Thermal correlation of the spin-½ XXZ model on the chain with second neighbours at T = 8

The infinite chain with second neighbours has a site at each integer. Sites that differ by 1 share a bond of type 1, and those that differ by 2 share a bond of type 2. Each site has Pauli matrices X, Y, Z, and H is the sum of XᵢXⱼ + YᵢYⱼ + (1/2) ZᵢZⱼ over bonds of type 1 and 2 XᵢXⱼ + 2 YᵢYⱼ + ZᵢZⱼ over bonds of type 2. Bound ⟨X₁X₂⟩, where spin 1 is on the site at 0 and spin 2 is on the site at 2, in any equilibrium state at temperature T = 8 that has all of H's symmetries.

Bounds are rounded outwards (lower ones down, upper ones up), unless marked "about". Gaps come from the printed numbers.

In equilibrium no local operator a can lower the free energy, which gives the energy–entropy balance ⟨a†[H,a]⟩/T ≥ ⟨a†a⟩ ln(⟨a†a⟩/⟨aa†⟩). The right side is convex, and so at least its tangent (1 + t)⟨a†a⟩ − c⟨aa†⟩ whenever c ≥ eᵗ.

Let spins 3, 4, 5, 6 and 7 be those at positions 1, −1, −2, 3 and 4. Then [H, X₁] = −2iZ₁Y₃ − 2iZ₁Y₄ + iY₁Z₃ + iY₁Z₄ − 4iZ₁Y₂ − 4iZ₁Y₅ + 2iY₁Z₂ + 2iY₁Z₅ and [H, Z₁] = −2iY₁X₃ − 2iY₁X₄ + 2iX₁Y₃ + 2iX₁Y₄ − 4iY₁X₂ − 4iY₁X₅ + 4iX₁Y₂ + 4iX₁Y₅, and so on. Symmetry, with complex conjugation, reduces the averages needed below to m₁ = ⟨X₁X₂⟩, m₂ = ⟨Z₁Z₂⟩, m₃ = ⟨X₁X₃⟩, m₄ = ⟨Z₁Z₃⟩, m₅ = ⟨X₂X₄⟩, m₆ = ⟨X₂X₅⟩, m₇ = ⟨Z₂Z₄⟩ and m₈ = ⟨Z₂Z₅⟩. Each inequality is scaled to whole numbers.

For a lower bound:
a = X₂ − X₁ − iY₁Z₂ + iZ₁Y₂ has ⟨a†a⟩ = 4 − 8m₁ − 4m₂, ⟨aa†⟩ = 4 + 4m₂ and ⟨a†[H,a]⟩ = 24 − 80m₁ − 32m₂ − 16m₃ − 4m₄ + 16m₅ + 32m₆ + 4m₇ + 8m₈, and with t = 3/2, c = 9/2 gives 22 + 20m₁ + 48m₂ − 4m₃ − m₄ + 4m₅ + 8m₆ + m₇ + 2m₈ ≥ 0.
a = Z₂ − iX₁Y₂ + iY₁X₂ − Z₁ has ⟨a†a⟩ = 4 − 8m₁ − 4m₂, ⟨aa†⟩ = 4 + 8m₁ − 4m₂ and ⟨a†[H,a]⟩ = 32 − 96m₁ − 40m₂ − 16m₃ − 4m₄ + 16m₅ + 32m₆ + 4m₇ + 8m₈, and with t = 3/2, c = 9/2 gives 24 + 88m₁ − 26m₂ − 4m₃ − m₄ + 4m₅ + 8m₆ + m₇ + 2m₈ ≥ 0.
The positive operator (1 − X₂X₅)(1 − Y₂Y₅) gives 1 − 2m₆ − m₈ ≥ 0.
The positive operator (1 − X₂X₄)(1 − Y₂Y₄) gives 1 − 2m₅ − m₇ ≥ 0.
The positive operator (1 + X₂X₃)(1 + X₁X₃) gives 1 + m₁ + 2m₃ ≥ 0.
Added with weights 1, 2, 6, 3, 6, these make 85 + 202m₁ − 4m₂ − 3m₄ + 6m₅ + 12m₆ ≥ 0. As no m exceeds 1 in size, m₁ ≥ −55/101, about −0.545.

For an upper bound:
a = X₁X₂ + Y₁Y₂ + Z₁Z₂ has ⟨a†a⟩ = 3 − 4m₁ − 2m₂, ⟨aa†⟩ = 3 − 4m₁ − 2m₂ and ⟨a†[H,a]⟩ = −32m₁ − 8m₂ − 16m₃ − 4m₄ + 16m₅ + 32m₆ + 4m₇ + 8m₈, and with t = 0, c = 1 gives −8m₁ − 2m₂ − 4m₃ − m₄ + 4m₅ + 8m₆ + m₇ + 2m₈ ≥ 0.
a = X₂ − X₁ + iY₁Z₂ − iZ₁Y₂ has ⟨a†a⟩ = 4 + 4m₂, ⟨aa†⟩ = 4 − 8m₁ − 4m₂ and ⟨a†[H,a]⟩ = −24 − 32m₁ − 32m₂ − 32m₃ − 12m₄ − 4m₇ − 8m₈, and with t = −1/8, c = 23/26 gives −77 − 288m₁ − 287m₂ − 104m₃ − 39m₄ − 13m₇ − 26m₈ ≥ 0.
a = Z₂ + iX₁Y₂ − iY₁X₂ − Z₁ has ⟨a†a⟩ = 4 + 8m₁ − 4m₂, ⟨aa†⟩ = 4 − 8m₁ − 4m₂ and ⟨a†[H,a]⟩ = −32 − 96m₁ + 24m₂ − 48m₃ − 4m₄ − 16m₅ − 32m₆ + 4m₇ + 8m₈, and with t = 1/4, c = 9/7 gives −54 − 452m₁ + 40m₂ − 84m₃ − 7m₄ − 28m₅ − 56m₆ + 7m₇ + 14m₈ ≥ 0.
The positive operator (1 + X₂X₃)(1 + X₁X₃) gives 1 + m₁ + 2m₃ ≥ 0.
Added with weights 63, 1, 9, 547, these make −16 − 4313m₁ − 53m₂ − 18m₃ − 165m₄ + 113m₇ + 226m₈ ≥ 0. As no m exceeds 1 in size, m₁ ≤ 559/4313, about 0.130.

Imposing this for every a on k connected sites, at 12 equally spaced t up to ±1.375, with stationarity and positive density matrices on k + 1 sites, is a semidefinite program. Gaps are relative to the size of a 14-site cluster's uncertified −0.25.
k | shapes of k sites | unknown averages | m₁ ≥ | m₁ ≤ | gap | time
1 | 1 | 4 | −1.000 | 0.504 | 602% | 0.1 s
2 | 2 | 8 | −0.487 | −0.059 | 171% | 0.3 s
3 | 3 | 70 | −0.370 | −0.133 | 95% | 3 s

At k = 3, the range is [−0.700, 0.693] without the balance inequalities, [−0.700, −0.120] with only the negative t, [−0.370, −0.110] with only the positive t, and [−0.391, −0.128] with four t up to ±1.125. Leaving out stationarity changes neither end by as much as 0.001. At other temperatures, with the t spaced to suit, it is [−0.071, −0.056] at T = 32, [−0.162, −0.096] at T = 16, [−0.610, −0.139] at T = 4 and [−0.698, −0.127] at T = 2.